Bottom of the lowest band, from local energies, in a rectangular lattice with plane group p2mg

A particle in the infinite continuum has H = −∇² + V, where

V = 3 C₁ − 2.5 C₂
C₁ = sin x sin y
C₂ = cos 2x cos y

The coordinates are the phases bᵢ·r of the cell's reciprocal basis, so ∇² = ∂x² + 1.5∂y², with energies in units of ħ²b₁²/2m. Reciprocal vectors G = (h, j) have integer entries, and |G|² = h² + 1.5j². Bound the least energy E₀, which is measured from V's mean.

Bounds are rounded outwards (lower ones down, upper ones up). Percentages come from the printed numbers.

Term by term V ≥ −(3×1 + 2.5×1) = −5.5, and subdividing the cell proves V ≥ v = −3.91. To improve on E₀ ≥ −3.91, write H = (∇ + ∇S)†·(∇ + ∇S) + ε, with S real and periodic. Here ε = V + ∇²S − |∇S|² is the local energy of exp(−S). The first term is nonnegative and annihilates exp(−S), so min ε ≤ E₀ ≤ max ε (Barta).

Build S from C₁ and C₂. Each symmetrized wave C below has −∇²C = tC, so its coefficient in ∇Cᵢ·∇Cⱼ is that in CᵢCⱼ times (tᵢ + tⱼ − t)/2.

wave | t | size at most
C₁ | 2.5 | 1
C₂ | 5.5 | 1
C₃ = cos 2x | 4 | 1
C₄ = cos 2y | 6 | 1
C₅ = sin x sin 2y | 7 | 1
C₆ = cos 2x cos 2y | 10 | 1
C₇ = sin 3x sin 2y | 15 | 1
C₈ = cos 4x | 16 | 1
C₉ = cos 4x cos 2y | 22 | 1

C₁² = 1/4 − (1/4) C₃ − (1/4) C₄ + (1/4) C₆, so |∇C₁|² = 5/8 − (1/8) C₃ + (1/8) C₄ − (5/8) C₆
C₁C₂ = −(1/4) C₅ + (1/4) C₇, so ∇C₁·∇C₂ = −(1/8) C₅ − (7/8) C₇
C₂² = 1/4 + (1/4) C₄ + (1/4) C₈ + (1/4) C₉, so |∇C₂|² = 11/8 + (5/8) C₄ − (5/8) C₈ − (11/8) C₉

For S = s₁C₁ + s₂C₂, ε has mean −0.625 s₁² − 1.375 s₂², and its terms include C₁ times 3 − 2.5 s₁ and C₂ times −2.5 − 5.5 s₂.

The coefficients 1.2 and −5/11 would make ∇²S cancel V. Tuned for a term-by-term estimate, S = 0.53 C₁ − 0.45 C₂ gives
ε = −0.454 + 1.675 C₁ − 0.025 C₂ + 0.0351125 C₃ − 0.161675 C₄ − 0.059625 C₅ + 0.1755625 C₆ − 0.417375 C₇ + 0.1265625 C₈ + 0.2784375 C₉.
The waves add up to at most 2.955 in size, so E₀ ≥ −3.41.

Tuned for the true minimum, S = 0.71 C₁ − 0.34 C₂ gives
ε = −0.4740125 + 1.225 C₁ − 0.63 C₂ + 0.0630125 C₃ − 0.1352625 C₄ − 0.06035 C₅ + 0.3150625 C₆ − 0.42245 C₇ + 0.07225 C₈ + 0.15895 C₉.
Subdivision proves −1.59 ≤ ε ≤ 1.4 everywhere.

Since min ε is concave in S, it can be maximized numerically, and then proved by subdivision. The listed waves join S in order of their terms' sizes in the last ε above. The shortfall is measured from the upper end of −1.01096 ≤ E₀ ≤ −1.01095, which Ritz's method and a Schur complement give in 469 fully symmetric functions (the ground state is positive, so it has that symmetry).

waves in S | rounded coefficients of C₁, C₂ | E₀ ≥ | relative shortfall | time
C₁ and C₂ | 0.72, −0.34 | −1.586 | 57% | 45 ms
+ C₆, C₇ | 0.72, −0.45 | −1.438 | 42% | 35 ms
+ C₄, C₈, C₉ | 0.95, −0.42 | −1.207 | 19% | 66 ms
+ C₃, C₅ | 0.91, −0.42 | −1.193 | 18% | 71 ms
+ 9 more from the previous row's ε | 1.00, −0.40 | −1.057 | 4.6% | 0.2 s
+ 18 more from the previous row's ε | 1.1, −0.42 | −1.0200 | 0.90% | 0.9 s

Add one wave to C₁ and C₂ and optimize again, for six of the seven others. C₃ with a rounded coefficient of −0.027 gives E₀ ≥ −1.563 (removing 4.0% of the shortfall), C₄ with −0.038 gives −1.481 (18%), C₆ with 0.047 gives −1.537 (8.5%), C₇ with −0.030 gives −1.444 (25%), C₈ with 0.0058 gives −1.505 (14%) and C₉ with 0.0055 gives −1.562 (4.2%).

Second-order perturbation theory gives −3²×(1/4)/2.5 − 2.5²×(1/4)/5.5 ≈ −1.184, which is provably too low, by about 17% of |E₀|.